Temple's bound by hand for the lowest Pᵉ level of charges −3, −1, +9 with masses 8, 1, 72

Particles 1, 2 and 3 have charges −3, −1, +9 and masses 8, 1, 72, and move in continuous space. With ħ = 1,
H = p₁²/16 + p₂²/2 + p₃²/144 − 27/r₁ − 9/r₂ + 3/r₁₂,
where r₁ and r₂ are measured from particle 3 and p₃ = −p₁ − p₂.
The Pᵉ sector has L = 1 and even parity. It has no s orbitals, so its continuum starts at E∞ = −656.1, the 2p energy of the pair (1, 3), whose reduced mass is 7.2. Enclose its lowest level E₁ with a single exponential, relative to the binding energy B = E∞ − E₁.

Bounds are rounded outwards (lower ones down, upper ones up). Gaps and the final percentages come from the printed numbers.

Removing the recoil. Particle 3's kinetic energy and a share of particle 1's attraction form a hydrogenic problem, with no s wave in this sector, so p₃²/144 − 2.7/r₁ ≥ −72 × 2.7²/8. That leaves an atom with a fixed centre:
H ≥ H′ = p₁²/16 + p₂²/2 − 24.3/r₁ − 9/r₂ + 3/r₁₂ − 65.61

The next level. Removing the positive term 3/r₁₂ lowers the first levels to −666.225 (2p2p), −660.6 (2p3p), −658.6312… (2p4p) and −657.72 (2p5p). On 2p2p, 2p3p and 2p4p, r₁₂ has the matrix D ≈ [0.5563, −0.1964, −0.08216; −0.1964, 1.389, −0.4178; −0.08216, −0.4178, 2.556], and by Cauchy–Schwarz 1/r₁₂ is at least the operator that is D⁻¹ on them and 0 elsewhere (Bazley's projection). Adding 3D⁻¹ to their energies gives [−660.4593, 0.9160, 0.3351; 0.9160, −658.1830, 0.4245; 0.3351, 0.4245, −657.3773], with eigenvalues −660.791, −658.181 and −657.047. 2p5p and the higher states stay put, so, rounding down, E₂ ≥ −658.19. With no level in between, (H − E₁)(H + 658.19) ≥ 0, which is Temple's E₁ ≥ ⟨H⟩ − σ²/(−658.19 − ⟨H⟩) for a state with ⟨H⟩ < −658.19 and variance σ².

An uncorrelated function. Take φ = A exp(−97.2r₁ − 1.6r₂), with wⱼ = xⱼ + iyⱼ, A = w₁z₂ − z₁w₂ and θᵢ the angle at particle i:
Hφ/φ ≈ −657.39778 − 259/(45r₂) + 3/r₁₂ − 2.16 cos θ₃.
Here ⟨1/r₂⟩ = 0.8, ⟨1/r₁₂⟩ ≈ 0.79978 and ⟨cos θ₃⟩ = 0, so ⟨H⟩ ≈ −657.39778 − 4.60444 + 2.39934 = −659.60288, which rounds up to −659.6028. Also ⟨1/r₁₂²⟩ ≈ 0.85264, ⟨1/r₂²⟩ = 64/75, ⟨1/(r₂r₁₂)⟩ ≈ 0.85267, ⟨cos² θ₃⟩ = 0.2 and ⟨cos θ₃/r₁₂⟩ ≈ 0.0043795. The covariances of 1/r₂, 1/r₁₂ and cos θ₃ are
[0.2133, 0.2128, 0; 0.2128, 0.2130, 0.004380; 0, 0.004380, 0.2000].
Weighted by the coefficients in Hφ/φ, the diagonal gives 7.07 + 1.92 + 0.93 and the cross terms −7.41, so σ² ≈ 2.51. Subtracting 2.51/1.4128 gives −661.380 ≤ E₁ ≤ −659.6028.

A correlated function. Take φ = A exp(−97.2r₁ − 2.6r₂ − 0.25r₁₂):
Hφ/φ ≈ −659.562101 − 671/(180r₂) + 3.5625/r₁₂ − 3.0375 cos θ₁ − 0.65 cos θ₂ − 3.51 cos θ₃.
Here ⟨1/r₂⟩ ≈ 1.424893, ⟨1/r₁₂⟩ ≈ 1.423888, ⟨cos θ₁⟩ ≈ 0.02672608, ⟨cos θ₂⟩ ≈ 0.9991443 and ⟨cos θ₃⟩ ≈ 0.002569816, so ⟨H⟩ ≈ −659.562101 − 5.311684 + 5.072601 − 0.081180 − 0.649444 − 0.009020 = −660.540828, which rounds up to −660.54082. The covariances of 1/r₂, 1/r₁₂, cos θ₁, cos θ₂ and cos θ₃ are
[0.67658, 0.67219, 0.013831, −0.0011796, −3.0339e-6; 0.67219, 0.67378, −3.1425e-5, −0.0011748, 0.013831; 0.013831, −3.1425e-5, 0.19991, −2.4173e-5, −0.19966; −0.0011796, −0.0011748, −2.4173e-5, 6.3458e-6, −2.4271e-5; −3.0339e-6, 0.013831, −0.19966, −2.4271e-5, 0.20001].
Weighted by the coefficients in Hφ/φ, the diagonal gives 9.4020 + 8.5512 + 1.8445 + 0.000003 + 2.4641 and the cross terms −22.1436, so σ² ≈ 0.1182. Subtracting 0.1182/2.35082 gives −660.5912 ≤ E₁ ≤ −660.54082.

For scale, a separate calculation with 111 Hylleraas terms gives −660.5478072 ≤ E₁ ≤ −660.5478042, whose upper end gives B ≈ 4.45. These are several choices of exp(−αr₁ − βr₂ + γr₁₂), some tuned on a coarse grid:
choice | α, β, γ | E₁ ≤ | σ² | E₁ ≥ | gap/B
hydrogenic | 97.2, 4.4383…, 0 | −659.4424 | 20.6 | −675.9 | 3.7
tuned for ⟨H⟩ at γ = 0 | 97.2, 3, 0 | −660.5417 | 2.98 | −661.81 | 0.29
tuned for Temple at γ = 0 | 97.2, 1.6, 0 | −659.6028 | 2.51 | −661.380 | 0.40
tuned for ⟨H⟩ | 97.2, 2.8, −0.2 | −660.5467 | 0.3136 | −660.6798 | 0.030
tuned for Temple | 97.2, 2.6, −0.25 | −660.54082 | 0.1182 | −660.5912 | 0.011
exact cusps | 97.2, 4.4383…, 4/3 | −660.3534 | 98.3 | −705.8 | 10

One more term, ψ = (1 + t f) A exp(−97.2r₁ − 2.6r₂ − 0.25r₁₂), with t chosen for the lower bound:
f | t | E₁ ≤ | σ² | E₁ ≥ | gap/B
r₁₂ | −0.021 | −660.5431 | 0.0990 | −660.5852 | 0.0095
r₁₂² | −0.012 | −660.5430 | 0.0951 | −660.5835 | 0.0091
r₁r₂ cos θ₃ | 0.023 | −660.5408 | 0.1005 | −660.5836 | 0.0096
r₂ | −0.051 | −660.5456 | 0.102 | −660.5890 | 0.0098
r₂² | 0.057 | −660.5240 | 0.1506 | −660.5886 | 0.015
(r₁₂ − r₂) | −0.015 | −660.54084 | 0.1093 | −660.5874 | 0.010
The table leaves out f = (r₁ − r₂)², r₁r₂ and r₁, each of which removes under 3% of the lower bound's error. For f = r₁₂², in Lehmann's form, E₁ ≥ −658.19 + ‖(H + 658.19)ψ‖²/⟨ψ|H + 658.19|ψ⟩ ≈ −658.19 − (5.645 + 12.78t + 118.6t²)/(2.351 + 4.135t + 1.394t²), which at t = −0.012 is at least −660.5835.

Measured from −660.5478042, that function's upper bound is 0.11% of B higher and its lower bound 0.80% lower, against 130% without repulsion. Bazley's small matrix itself gives E₁ ≥ −660.80, which is 5.7% lower.